Temple and Schur bounds for Fe₅ as a four-armed star

All 5 sites are Fe³⁺ (s = 5/2). H = Σ J Sᵢ·Sⱼ over 4 bonds (model values, cm⁻¹):
J = 70 on 1–3, 1–5
J = 60 on 1–2, 1–4
Bound E(S), the lowest energy of total spin S, and find the ground state's spin.

Bounds are rounded outwards (lower ones down, upper ones up), and the squared elements w and the terms of Schur's sum are rounded up. Errors and differences come from the printed numbers.

With S(…) summing spins, H is H₀ = 60 S₁·S(2,3,4,5) plus V = 10 S₁·S₃ + 10 S₁·S₅. If S(2,5), S(2,4,5) and S(2,3,4,5) have spins a, b and c, H₀ has Kambe's levels ε = −30 c(c+1) + 30 S(S+1) − 262.5. Piece by piece,
  10 S₁·S(3,5) ≥ −10×(5/2)×(5 + 1) = −150
So V ≥ −150.

By Weyl, a sector's nth level is at least its nth ε − 150; ρ is this bound for n = 2. Its first Kambe state has ⟨H⟩ = η ≥ E, where each bond of V adds J × projection factors × the dot product of the groups it joins. V's squared elements w to other states follow from 6j symbols, and only nonzero ones are listed. Temple gives E ≥ η − Σw/(ρ − η) if η < ρ. The Schur complement gives E ≥ L if L < ρ and Σ w/(ε − 150 − L) ≤ η − L.

S = 15/2, 56 multiplets: (a, b, c) = (5, 15/2, 10) at ε = −1650, (4, 13/2, 9) at −1050, (5, 13/2, 9) at −1050, (5, 15/2, 9) at −1050, …
  η = −1650 + 10×(1/4)×(−55/2) + 10×(1/4)×(−55/2) = −1787.5, and ρ = −1200.
  To (4, 13/2, 9) at −1050: w = 10²×1575/608 < 259.1
  To (5, 13/2, 9) at −1050: w = 10²×525/608 < 86.35
  To (5, 15/2, 9) at −1050: w = (3×10 − 10)²×525/1216 < 172.7
  Temple: E ≥ −1787.5 − 518.15/587.5 ≥ −1788.382.
  Schur: L = −1788.381 works, as 259.1/588.381 + 86.35/588.381 + 172.7/588.381 ≤ 0.4404 + 0.1468 + 0.2936 = 0.8808 ≤ 0.881.

S = 13/2, 79 multiplets: (a, b, c) = (4, 13/2, 9) at ε = −1500, (5, 13/2, 9) at −1500, (5, 15/2, 9) at −1500, (3, 11/2, 8) at −960, …
  η = −1500 + 10×(5/18)×(−25) + 10×(2/9)×(−25) = −1625. The lowest ε is degenerate, so Weyl's E ≥ −1650 stands.

Diagonalization certifies −1788.29781 ≤ E(15/2) ≤ −1788.29780. Errors from that upper end, relative to η − E ≈ −1787.5 + 1788.2978 = 0.7978, with Schur and Ritz keeping the lowest Kambe states exactly:
  Weyl: ≥ −1800 (1467%)
  Temple: ≥ −1788.382 (11%)
  1 state: ≥ −1788.381 (10%), ≤ −1787.5 (100%)
  4 states: ≥ −1788.29798 (0.023%), ≤ −1788.2960 (0.23%)
  10 states: ≥ −1788.29782 (<0.01%), ≤ −1788.29780 (<0.01%)
Second-order perturbation theory, −1787.5 − 259.1/600 − 86.35/600 − 172.7/600 ≈ −1788.364, is too low by 8.3% of η − E.

For other spins Weyl gives E(11/2) ≥ −1500 from (3, 11/2, 8), E(9/2) ≥ −1350 from (2, 9/2, 7), E(17/2) ≥ −1290 from (5, 15/2, 10), and no less for the rest. So S = 15/2 is lowest, by between −1650 + 1788.2978 = 138.2978 and −1625 + 1788.29781 = 163.29781 cm⁻¹.